Bounds on the spin states of an octahedral d⁵ complex

The cluster has seven orbitals and nine electrons, with model parameters in eV:
- ion A: orbitals xz, yz, xy, z² and x²−y² at ε = −31.6, with z² and x²−y² raised by 1; U = 8, J = 0.8
- ligand L: orbitals z² and x²−y² at ε = 0; no interaction
Each atom has Σ εᵢnᵢ + U Σ nᵢ↑nᵢ↓, plus Kanamori's (U − 5J/2)nᵢnⱼ − 2J Sᵢ·Sⱼ + J(c†ᵢ↑c†ᵢ↓cⱼ↓cⱼ↑ + h.c.) for each pair of its orbitals. The hopping −t Σσ (c†ᵢσ cⱼσ + h.c.) has t = 1.36 for A(z²)–L(z²) and A(x²−y²)–L(x²−y²). Ligand orbitals are named after the d orbitals whose symmetry they share.

E(S) is this finite model's lowest energy with total spin S, measured from −100 eV, the rounded minimum without hopping. Which spin is lowest, and how much of the Hilbert space does a proof need?

Bounds are rounded outwards (lower ones down, upper ones up, after a tiny safety margin that can shift even round values). Unless stated otherwise, differences and percentages come from the printed numbers, and those marked ≤ are rounded up.

Write n(s) for an atom with n electrons and spin s. The atomic multiplets used below are
- A: 5(5/2) at −100; 5(3/2) at −96.481; 5(1/2) at −94.685 and −92; 6(2) at −98 and −97; 6(1) at −95.4, −94.8 and −93.881; 6(0) at −93.8; 7(3/2) at −90.4 and −89.4; 7(1/2) at −88
- L: 0 for any filling

Sort the states of spin S into classes by the multiplet on each atom. If a state's parts have lengths xₖ, then ⟨H⟩ ≥ Σ fₖxₖ² − 2Σ τₖₗxₖxₗ, where fₖ is class k's atomic energy and τₖₗ, for l < k, is the norm of the hopping between two classes. So this comparison matrix's lowest eigenvalue bounds E(S) from below. H also conserves the parity of the electron count in each of {A(z²), L(z²)}, {A(x²−y²), L(x²−y²)}, A(xz), A(yz) and A(xy), so each parity sector can have its own matrix, and E(S) is at least the least of their bounds. Numerically a lowest state lies in (even, even, even, even, odd) for S = 1/2, (even, odd, even, odd, odd) for S = 3/2 and (odd, odd, odd, odd, odd) for S = 5/2. There the matrix has 20 classes for S = 1/2, 10 classes for S = 3/2 and three classes for S = 5/2, of which the table lists the main ones.

class | A L | f | τ to earlier rows, S = 1/2 | τ to earlier rows, S = 3/2 | τ to earlier rows, S = 5/2 | x² at the bound, S = 5/2 | true weight
1 | 5(5/2) 4(0) | 0 | no such state | no such state | – | 0.784 | 0.784
2 | 6(2) 3(1/2) | 2 | no such state | – | no such state | – | –
3 | 6(2) 3(1/2) | 3 | no such state | no such state | 1.92 to 1 | 0.211 | 0.211
4 | 5(3/2) 4(0) | 3.519 | no such state | 1.43 to 2 | no such state | – | –
5 | 6(1) 3(1/2) | 4.6 | – | no such state | no such state | – | –
6 | 6(1) 3(1/2) | 5.2 | no such state | 1.43 to 4 | no such state | – | –
7 | 5(1/2) 4(0) | 5.315 | 2.24 to 5 | no such state | no such state | – | –
8 | 6(1) 3(1/2) | 6.119 | no such state | 1.01 to 4 | no such state | – | –
9 | 6(0) 3(1/2) | 6.2 | 1.29 to 7 | no such state | no such state | – | –
10 | 5(1/2) 4(0) | 8 | 0.555 to 5, 0.321 to 9 | no such state | no such state | – | –
11 | 7(3/2) 2(1) | 9.6 | 2.09 to 5 | no such state | no such state | – | –
12 | 7(3/2) 2(0) | 10.6 | no such state | 1.86 to 2, 1.36 to 6, 1.01 to 8 | no such state | – | –
13 | 7(3/2) 2(1) | 10.6 | no such state | 0.833 to 2, 1.39 to 6, 0.752 to 8 | no such state | – | –
14 | 7(1/2) 2(0) | 12 | 1.57 to 5, 1.28 to 9 | no such state | no such state | – | –
the rest | … | … | … | … | … | 0.005 | 0.005

With their entries unrounded, the whole matrices' lowest eigenvalues are at least 1.5725, 0.3554 and −0.9985. Next, keep all states below a cut in f. Alone they give an upper bound. Keeping their coupling to the rest, whose own block is replaced by floors from its comparison matrix, gives a lower bound. For S = 5/2 the cuts keep 1, 7, 11, 14 and 21 of 21 states. The last row is a verified diagonalization, and the others took 1.3 s in all.

method | E(1/2) | E(3/2) | E(5/2)
classes by charge alone | ≥ 1.318 | ≥ −0.245 | ≥ −1.265
classes by multiplet | ≥ 1.399 | ≥ 0.355 | ≥ −0.999
classes by multiplet and parity | ≥ 1.572 | ≥ 0.355 | ≥ −0.999
cut at 1 eV | ≥ 1.572 | ≥ 0.355 | [−0.999, 0.001]
cut at 3 eV | ≥ 1.572 | [0.355, 2.001] | [−0.999, 0.001]
cut at 6 eV | [1.572, 2.690] | [0.355, 0.991] | [−0.999, −0.939]
cut at 10 eV | [1.657, 2.131] | [0.479, 0.883] | [−0.999, −0.939]
cut at 16 eV | [1.723, 1.783] | [0.487, 0.496] | [−0.999, −0.998]
all states | [1.7429, 1.7430] | [0.4877, 0.4878] | [−0.9985, −0.9984]

For S = 5/2 the multiplet bound in the sector shown is tight to 10⁻⁶ eV before rounding. The ground state is a sextet, and the quartet is 1486.1 to 1486.3 meV higher. Given its upper bound, the rows down to classes by charge alone already exclude the other spins shown.

With every hopping scaled, the bound by multiplet and parity and a numerical eigenvector give these brackets.

factor | E(1/2) | E(3/2) | E(5/2) | width/|E(5/2)|
0.25 | [4.2014, 4.2098] | [1.8824, 1.8837] | [−0.07566, −0.07565] | ≤0.02%
0.5 | [3.452, 3.490] | [1.543, 1.560] | [−0.28808, −0.28807] | ≤0.01%
1.5 | [−0.614, −0.230] | [−1.262, −0.902] | [−1.92931, −1.92930] | ≤0.01%
2 | [−2.988, −2.348] | [−3.112, −2.464] | [−2.98009, −2.98008] | ≤0.01%